Checking a proposed bound for an Ising model with Dzyaloshinskii–Moriya terms on an open chain of four sites

Each site has a spin ½ with Pauli matrices X, Y, Z, and a string is a product of these. A bound on the lowest eigenvalue E₀ is claimed by adding the numbered lines. Is the proof sound, and is the claim true?
  (a) H = −Z₁Z₂ + Z₂Z₃ + Z₃Z₄ + 2X₁Z₂ − 2Z₁X₂ + X₂Z₃ − Z₂X₃ + X₃Z₄ − Z₃X₄
    (1) −2Z₁X₂ − Z₂X₃ + Z₂Z₃ ≥ −√6, as these anticommute
    (2) 2X₁Z₂ − Z₁Z₂ + X₂Z₃ ≥ −√6, as these anticommute
    (3) −Z₃X₄ + X₃Z₄ + Z₃Z₄ ≥ −√3, as these anticommute
    Claim: E₀ ≥ −√3 − 2√6
  (b) H = −2Z₁Z₂ − 3Z₂Z₃ − 2Z₃Z₄ + X₁Z₂ − Z₁X₂ + X₂Z₃ − Z₂X₃ + 2X₃Z₄ − 2Z₃X₄
    (1) −Z₁X₂ ≥ −1
    (2) X₁Z₂ − 2Z₁Z₂ ≥ −√5, as these anticommute
    (3) −Z₂X₃ − 2Z₃X₄ − 2Z₃Z₄ ≥ −3, as these anticommute
    (4) X₂Z₃ − 3Z₂Z₃ + 2X₃Z₄ ≥ −√14, as these anticommute
    Claim: E₀ ≥ −4 − √5 − √14
  (c) H = −3Z₁Z₂ − 3Z₂Z₃ − 3Z₃Z₄ + X₁Z₂ − Z₁X₂ + 2X₂Z₃ − 2Z₂X₃ + X₃Z₄ − Z₃X₄
    (1) −Z₁X₂ + X₁Z₂ − 3Z₁Z₂ ≥ −√11, as these anticommute
    (2) −2Z₂X₃ − Z₃X₄ − 3Z₃Z₄ ≥ −√14, as these anticommute
    (3) 2X₂Z₃ − 3Z₂Z₃ + X₃Z₄ ≥ −√14, as these anticommute
    Claim: E₀ ≥ −√11 − 2√14

Proved bounds are rounded outwards (lower ones down, upper ones up). Percentages come from the rounded numbers as printed.

(a) Line by line:
(1) (−2Z₁X₂ − Z₂X₃ + Z₂Z₃)² = 6, so the minimum is −√6.
(2) (2X₁Z₂ − Z₁Z₂ + X₂Z₃)² = 6, so the minimum is −√6.
(3) Z₃X₄ and X₃Z₄ commute, and leave the cross term 2(−Z₃X₄)(X₃Z₄) = −2Y₃Y₄. The square is 3 − 2Y₃Y₄, so the minimum is −√5, not −√3.
The left sides add up to H. With line (3) corrected, the argument proves only E₀ ≥ −√6 − √6 − √5 = −√5 − 2√6 ≥ −7.1351, against the claimed −√3 − 2√6 ≈ −6.6310.

For an upper bound, start from the state with Z₁X₂ = Z₃X₄ = 1, X₁Z₂ = X₃Z₄ = −1. With c = cos θ and s = sin θ, U = exp(iθG/2) has U†PU = cP + i·sPG if P anticommutes with G. Apply U in turn for
  G = Y₄, c₁ = 15/17, s₁ = −8/17
  G = Z₂Y₃Z₄, c₂ = 12/13, s₂ = 5/13
  G = X₂Y₃Z₄, c₃ = 12/13, s₃ = 5/13
Only products of the fixed strings have nonzero means in the starting state, so ⟨Z₁Z₂⟩ = s₂s₃ = 25/169, ⟨Z₂Z₃⟩ = −c₁s₂ = −75/221, ⟨Z₃Z₄⟩ = s₁c₂c₃ = −1152/2873, ⟨X₁Z₂⟩ = −c₃ = −12/13, ⟨Z₁X₂⟩ = c₂ = 12/13, ⟨X₂Z₃⟩ = −c₁c₂s₃ = −900/2873, ⟨Z₂X₃⟩ = −s₁s₂ = 40/221, ⟨X₃Z₄⟩ = −c₁c₂c₃ = −2160/2873, ⟨Z₃X₄⟩ = c₁ = 15/17. This gives ⟨H⟩ = −25/169 − 75/221 − 1152/2873 + 2·(−12/13) − 2·(12/13) − 900/2873 − 40/221 − 2160/2873 − 15/17 ≤ −6.7090. That is below the claimed bound, so the claim is false.

Hence −7.1351 ≤ E₀ ≤ −6.7090, a gap of 6.4% of the trial energy's depth below the spectrum's mean (at 0). Numerically (uncertified) E₀ ≈ −6.8365, so the lower bound has 70% of the slack.

(b) Line by line:
(1) (−Z₁X₂)² = 1, so the minimum is −1.
(2) (X₁Z₂ − 2Z₁Z₂)² = 5, so the minimum is −√5.
(3) (−Z₂X₃ − 2Z₃X₄ − 2Z₃Z₄)² = 9, so the minimum is −3.
(4) (X₂Z₃ − 3Z₂Z₃ + 2X₃Z₄)² = 14, so the minimum is −√14.
The left sides add up to H. So the proof is sound, and E₀ ≥ −4 − √5 − √14 ≥ −9.9778.

For an upper bound, take these blocks side by side (unnormalized, with Z = 1 on ↑):
  7|↑↑⟩ − 2|↓↑⟩ + |↓↓⟩ on sites 1 and 2, with ⟨X₂⟩ = −2/27, ⟨Z₂⟩ = 26/27, ⟨X₁Z₂⟩ = −14/27, ⟨Z₁X₂⟩ = 2/27, ⟨Z₁Z₂⟩ = 23/27
  7|↑↑⟩ + 4|↑↓⟩ − |↓↑⟩ + 2|↓↓⟩ on sites 3 and 4, with ⟨X₃⟩ = 1/35, ⟨Z₃⟩ = ⟨Z₃X₄⟩ = 6/7, ⟨X₃Z₄⟩ = −3/7, ⟨Z₃Z₄⟩ = 18/35
A term's mean is the product of its parts' means in the blocks. This gives ⟨H⟩ = −2·(23/27) − 3·(26/27)·(6/7) − 2·(18/35) − 14/27 − 2/27 + (−2/27)·(6/7) − (26/27)·(1/35) + 2·(−3/7) − 2·(6/7) = −2666/315 ≤ −8.4634.

Hence −9.9778 ≤ E₀ ≤ −8.4634, a gap of 18% of the trial energy's depth below the spectrum's mean (at 0). Numerically E₀ ≈ −8.7539, so the lower bound has 81% of the slack.

(c) Line by line:
(1) Z₁X₂ and X₁Z₂ commute, and leave the cross term 2(−Z₁X₂)(X₁Z₂) = −2Y₁Y₂. The square is 11 − 2Y₁Y₂, so the minimum is −√13, not −√11.
(2) (−2Z₂X₃ − Z₃X₄ − 3Z₃Z₄)² = 14, so the minimum is −√14.
(3) (2X₂Z₃ − 3Z₂Z₃ + X₃Z₄)² = 14, so the minimum is −√14.
The left sides add up to H. With line (1) corrected, the argument proves only E₀ ≥ −√13 − √14 − √14 = −√13 − 2√14 ≥ −11.0889, against the claimed −√11 − 2√14 ≈ −10.7999.

For an upper bound, take these blocks side by side:
  5|↑⟩ − |↓⟩ on site 1, with ⟨X₁⟩ = −5/13, ⟨Z₁⟩ = 12/13
  7|↑↑⟩ + |↑↓⟩ − |↓↑⟩ on sites 2 and 3, with ⟨X₂⟩ = ⟨X₂Z₃⟩ = −14/51, ⟨Z₂⟩ = ⟨Z₃⟩ = 49/51, ⟨X₃⟩ = ⟨Z₂X₃⟩ = 14/51, ⟨Z₂Z₃⟩ = 47/51
  5|↑⟩ + |↓⟩ on site 4, with ⟨X₄⟩ = 5/13, ⟨Z₄⟩ = 12/13
This gives ⟨H⟩ = −3·(12/13)·(49/51) − 3·(47/51) − 3·(49/51)·(12/13) + (−5/13)·(49/51) − (12/13)·(−14/51) + 2·(−14/51) − 2·(14/51) + (14/51)·(12/13) − (49/51)·(5/13) = −2081/221 ≤ −9.4162. That does not contradict the claim.

On any set of mutually anticommuting strings P, Σ⟨P⟩² ≤ 1, because the operator Σ⟨P⟩P has the mean Σ⟨P⟩² and squares to that same number. These inequalities can be added with weights. The weighted sets
  5 × {Z₁Z₂, X₁Z₂, X₂Z₃}
  3 × {Z₂Z₃, Z₁X₂, Z₂X₃}
  3 × {Z₂Z₃, X₂Z₃, X₃Z₄}
  5 × {Z₃Z₄, Z₂X₃, Z₃X₄}
add up to 5⟨Z₁Z₂⟩² + 6⟨Z₂Z₃⟩² + 5⟨Z₃Z₄⟩² + 5⟨X₁Z₂⟩² + 3⟨Z₁X₂⟩² + 8⟨X₂Z₃⟩² + 8⟨Z₂X₃⟩² + 3⟨X₃Z₄⟩² + 5⟨Z₃X₄⟩² ≤ 16. By Cauchy–Schwarz, with each squared coupling divided by its coefficient in that sum,
  ⟨H⟩² ≤ 16·(9/5 + 9/6 + 9/5 + 1/5 + 1/3 + 4/8 + 4/8 + 1/3 + 1/5) = 344/3,
so E₀ ≥ −10.7083. The claim is true, though its proof was not sound.

Hence −10.7083 ≤ E₀ ≤ −9.4162, a gap of 14% of the trial energy's depth below the spectrum's mean (at 0). Numerically E₀ ≈ −9.6300, so the lower bound has 83% of the slack.